Three qubits on a triangle with XY exchange, and one mode with bond coupling

With Pauli matrices X, Y, Z and an untruncated oscillator a, in units of a's quantum,
H = −0.5(X₁X₂ + Y₁Y₂ + X₁X₃ + Y₁Y₃ + X₂X₃ + Y₂Y₃) + a†a + 0.5(X₁X₂ + Y₁Y₂ − X₂X₃ − Y₂Y₃)(a + a†).
Bound the ground energy E from below, by sums of squares and by constraints on the ground state's moments.

Bounds are rounded outwards (lower ones down, upper ones up). Gaps and percentages come from the printed numbers, unless stated otherwise.

H is real and commutes with X₁X₂X₃, Y₁Y₂Y₃ and the relabelling (3 → 1, 1 → 3, a → −a). A Ritz state with up to 16 quanta gives E ≤ −2.302895, which is S ≈ 0.303 below the uncoupled level at −2.000. Dropping the square A†A with A = 0.5(X₁X₂ + Y₁Y₂ − X₂X₃ − Y₂Y₃) + a leaves −1 − 0.5(X₁X₂ + Y₁Y₂ − Z₁Z₂ + X₂X₃ + Y₂Y₃ − Z₂Z₃), so E ≥ −3.0000, a gap of 2.3 S.

Any other squares A†A may be dropped too, if what remains acts on the qubits alone. Letting A combine a, a† and qubit operators of the same symmetry gives −2.3320, closing 96% of that gap. Further terms in A, the best pair first, with the runners-up in brackets:
X₁X₃a and X₁X₃a†: −2.3195, 98% closed (in their place, the pair with Y₁Y₃a would reach about −2.3195 and that with Z₁Z₃a −2.3264).
(X₁X₂a + X₂X₃a) and (X₁X₂a† + X₂X₃a†): −2.3096, 99% closed (in their place, the pair with Y₁Y₃a would reach about −2.3159 and that with Z₁Z₃a −2.3159).
Y₁Y₃a and Y₁Y₃a†: −2.3050, 99.7% closed (in their place, the pair with Z₁Z₃a would reach about −2.3050 and that with (i(Y₁X₂Z₃a + Z₁X₂Y₃a)) −2.3075).

Pruned and rounded, such a certificate is H = R + Σ Qᵢⱼvᵢ†vⱼ, with Q positive semidefinite and given by its lower triangle:
v = (X₁X₂ − X₂X₃, Y₁Y₂ − Y₂Y₃, i(X₁Z₂Y₃ − Y₁Z₂X₃), a, a†),
Q = [0.261; 0.26, 0.261; −0.24, −0.24, 0.26; 0.348, 0.348, −0.211, 0.778; 0.152, 0.152, −0.211, 0, 0.222].
Expanding reproduces H's terms with oscillators, here up to adjoints and relabelling:
X₁X₂a: 0.348 + 0.152 = 0.5
Y₁Y₂a: 0.348 + 0.152 = 0.5
a†a: 0.778 + 0.222 = 1
iX₁Z₂Y₃a: 0.211 − 0.211 = 0
What remains is R = −1.786 − 0.02(X₁X₂ + Y₁Y₂ + X₂X₃ + Y₂Y₃) + 0.52(Z₁Z₂ + Z₁Z₃ + Z₂Z₃) + 0.022(X₁X₃ + Y₁Y₃), whose lowest eigenvalue gives E ≥ −2.35. This short version closes 93% of the first gap.

Allowing every A that is linear in the oscillator is the same as minimizing ⟨H⟩ over moments of degree 2 with all ⟨A†A⟩ ≥ 0, and gives −2.3050. An eigenstate also has ⟨[H, O]⟩ = 0, which that optimum violates. Of the most violated cases, these four gain most, with shares from unrounded bounds:
[H, Y₁Y₂a] = −0.5 + 0.5(Z₁Z₂ + Y₁Y₃) − 0.5iY₁Z₂X₃ − Y₁Y₂a − i(Y₁Z₂X₃a + Z₁Y₂X₃a) − i(Y₁Z₂X₃a² + Y₁Z₂X₃a†a) has the mean 0.0048. Imposed alone, it closes 1.5% of what is left.
[H, X₁X₂a] = −0.5 + 0.5(Z₁Z₂ + X₁X₃) + 0.5iX₁Z₂Y₃ − X₁X₂a + i(X₁Z₂Y₃a + Z₁X₂Y₃a) + i(X₁Z₂Y₃a² + X₁Z₂Y₃a†a) has the mean 0.0048. Imposed alone, it closes 1.5% of what is left.
[H, Z₁Z₂a] = 0.5(X₁X₂ + Y₁Y₂) − 0.5i(Z₁X₂Y₃ − Z₁Y₂X₃) − Z₁Z₂a − i(X₁Z₂Y₃a − Y₁Z₂X₃a + Z₁X₂Y₃a − Z₁Y₂X₃a) − i(Z₁X₂Y₃a² + Z₁X₂Y₃a†a − Z₁Y₂X₃a² − Z₁Y₂X₃a†a) has the mean 0.0030. Imposed alone, it closes under 1% of what is left.
[H, iX₁Y₂Z₃a] = 0.5(X₁X₃ + Z₁Z₃ − Z₂Z₃) + 0.5iX₁Z₂Y₃ + X₁X₃a − Z₁Z₃a − Y₂Y₃a + Z₂Z₃a − iX₁Y₂Z₃a + X₁X₃a² + X₁X₃a†a + Z₁Z₃a² + Z₁Z₃a†a − Z₂Z₃a² − Z₂Z₃a†a has the mean −0.0048. Imposed alone, it closes under 1% of what is left.
A ground state has ⟨O†[H, O]⟩ ≥ 0 as well, since O cannot lower its energy. One case limits the fourth moment:
O = a²: ⟨X₁X₂a†²a + Y₁Y₂a†²a − X₂X₃a†²a − Y₂Y₃a†²a + 2a†²a²⟩ ≤ 0.

In the table O runs over the products whose commutator fits the degree, and ⟨Oᵢ†[H, Oⱼ]⟩ is a positive matrix.
constraints | moments | lower bound | gap/S | time
degree 2: squares | 29 | −2.3050 | 0.0069 | 20 ms
and [H, O] | 29 | −2.3042 | 0.0043 | 20 ms
and O†[H, O] | 29 | −2.3042 | 0.0043 | 60 ms
degree 4: squares alone | 68 | −2.3050 | 0.0069 | 70 ms
and O†[H, O] for O = a² | 68 | −2.30337 | 0.0016 | 50 ms
and [H, O] | 68 | −2.30312 | 7.4e-4 | 60 ms
and O†[H, O] | 68 | −2.302979* | 2.8e-4 | 0.6 s
*Proved, but the solver was too inaccurate to tell whether these constraints give more.
Squares of degree 4 alone gain nothing, as their quartic terms cannot cancel. The solver's residuals are bounded with the ground state's ‖aᵏψ‖ ≤ 2ᵏ, which follows from taking those powers for O. Maximizing ⟨H⟩ under the last row's constraints gives E ≤ −2.302828 with no trial state.

With ⟨H⟩ held below the Ritz bound, the sixth row encloses these moments of the equal mixture of ground states:
moment | first row's optimum (uncertified) | proved
⟨X₁X₂⟩ | 0.590 | [0.5922, 0.5928]
⟨Y₁Y₂⟩ | 0.590 | [0.5922, 0.5928]
⟨X₁X₃⟩ | 0.300 | [0.300, 0.303]
⟨Y₁Y₃⟩ | 0.300 | [0.300, 0.303]
⟨X₁X₂a⟩ | −0.311 | [−0.307, −0.305]
⟨Y₁Y₂a⟩ | −0.311 | [−0.307, −0.305]
⟨a²⟩ | 0.623 | [0.611, 0.614]
⟨a†a⟩ | 0.421 | [0.407, 0.410]